Bound states of a waveguide link with two leads

· A · B · C →
· D · E F G ·
H I J K · · ·
· L · M → · ·
N O · · · · ·
P · · · · · ·

A to P are unit squares. Each arrow continues its row or column to infinity. With hard walls, bound the eigenvalues λₙ of −∇² below the continuum.

Bounds are rounded outwards (lower ones down, upper ones up). Gaps and binding energies come from the printed numbers.

The leads are 1 wide, so the continuum's edge is π² = 9.869604. Hersch's method gives each shared border its own number p, and adds p∫ψ² over that border to the energy on one side and −p∫ψ² on the other, which changes nothing in total. Each piece then separates into intervals with these Robin coefficients at their ends (∞ at walls), and λ₁ is at least the lowest piece's level. The table gives each interval's two coefficients and its ground state, with rounded constants and coordinates measured within the piece, and adds up the exact levels, each rounded down.

piece | x ends: ground state | y ends: ground state | level ≥
A | (∞, ∞): sin(πx) | (−2.1, ∞): sinh(2.03(1−y)) | 9.86 − 4.12 = 5.74
B | (∞, ∞): sin(πx) | (−2.1, ∞): sinh(2.03(1−y)) | 9.86 − 4.12 = 5.74
C | (∞, 2.03): sin(2.29x) | (−0.8, ∞): sin(0.759(1−y)) | 5.26 + 0.57 = 5.83
D | (∞, ∞): sin(πx) | (−2, 2.1): sinh(2.00(1−y) + 1.8) | 9.86 − 4.00 = 5.86
E | (∞, 1.9): sin(2.27x) | (−0.4, 2.1): sin(0.736(1−y) + 0.34) | 5.14 + 0.54 = 5.68
F | (−1.9, 0.2): cosh(1.96(1−x) + 0.10) | (∞, ∞): sin(πy) | −3.86 + 9.86 = 6.00
G | (−0.2, ∞): sin(1.43(1−x)) | (∞, 0.8): sin(1.96y) | 2.05 + 3.83 = 5.88
H | (∞, −2.1): sinh(2.03x) | (∞, ∞): sin(πy) | −4.12 + 9.86 = 5.74
I | (2.1, 1.6): cos(1.67x − 0.90) | (1.9, 2): cos(1.70y − 0.84) | 2.77 + 2.90 = 5.67
J | (−1.6, −1.5): cosh(2.02(1−x) − 0.95) | (∞, ∞): sin(πy) | −4.10 + 9.86 = 5.76
K | (1.5, ∞): sin(2.17(1−x)) | (0.8, 0.4): cos(1.03y − 0.66) | 4.72 + 1.06 = 5.78
L | (∞, ∞): sin(πx) | (0.2, −1.9): cosh(1.96y + 0.10) | 9.86 − 3.86 = 6.00
M | (∞, 2.03): sin(2.29x) | (∞, −0.8): sin(0.759y) | 5.26 + 0.57 = 5.83
N | (∞, −0.8): sin(0.759x) | (2.1, ∞): sin(2.31(1−y)) | 0.57 + 5.33 = 5.90
O | (0.8, ∞): sin(1.96(1−x)) | (∞, −0.2): sin(1.43y) | 3.83 + 2.05 = 5.88
P | (∞, ∞): sin(πx) | (∞, −2.1): sinh(2.03y) | 9.86 − 4.12 = 5.74

The leads at C and M, with p = −2.03, have π² − 2.03² ≥ 5.74. So λ₁ ≥ 5.67.

Cutting off a lead 1.5 widths down with a Robin wall of coefficient κ leaves a tail that costs at least its threshold minus κ². So λₙ is at least the smaller of that and the cut region's n-th level, which finite elements bound by Lehmann–Goerisch. The same functions, with tails that decay at the rate κ, give upper bounds. Binding is the edge minus the upper bound.

n | κ | lower | upper | binding/edge | gap/binding
1 | 1.837 | 6.49032 | 6.49096 | 34.2% | 0.019%
2 | 1.638 | 7.18317 | 7.18346 | 27.2% | 0.011%
3 | 1.188 | 8.45760 | 8.45778 | 14.3% | 0.013%
4 | 1.103 | 8.65076 | 8.65096 | 12.3% | 0.016%
5 | 0.931 | 9.00219 | 9.00246 | 8.79% | 0.031%

Neumann cuts at the arrows' tails leave level 6 at or above 10.77, so exactly five levels lie below the edge. The maps give the trial probabilities in percent (uncertified), with the sign of ψ, or ± where both signs matter.

n = 1, with under 1% in the leads:
 · <1  · <1  · <1
 ·  7  ·  1 <1 <1
 6 62 10  4  ·  ·
 ·  8  ·  1  ·  ·
<1  1  ·  ·  ·  ·
<1  ·  ·  ·  ·  ·

n = 2, with 1% in the leads:
  ·  <1   ·  +3   ·  <1
  ·  −1   · +31  +7  +1
 −1  −5  +5 +36   ·   ·
  ·  −1   ·  +8   ·   ·
 <1  <1   ·   ·   ·   ·
 <1   ·   ·   ·   ·   ·

n = 3, with 11% in the leads:
  ·  <1   ·  +1   · +28
  ·  <1   ·  +4 +12 +29
 <1  <1  −2  −7   ·   ·
  ·  <1   ·  −6   ·   ·
 <1  <1   ·   ·   ·   ·
 <1   ·   ·   ·   ·   ·

n = 4, with under 1% in the leads:
  ·  <1   ·  <1   ·  <1
  ·  −1   ·  <1  <1  <1
 <1  −1  <1  <1   ·   ·
  ·  +9   ·  <1   ·   ·
+40 +41   ·   ·   ·   ·
 +8   ·   ·   ·   ·   ·

n = 5, with 15% in the leads:
  ·  <1   ·  +5   · −13
  ·  <1   · +26  +5  −7
 <1  <1  −2  −9   ·   ·
  ·  <1   · −18   ·   ·
 <1  <1   ·   ·   ·   ·
 <1   ·   ·   ·   ·   ·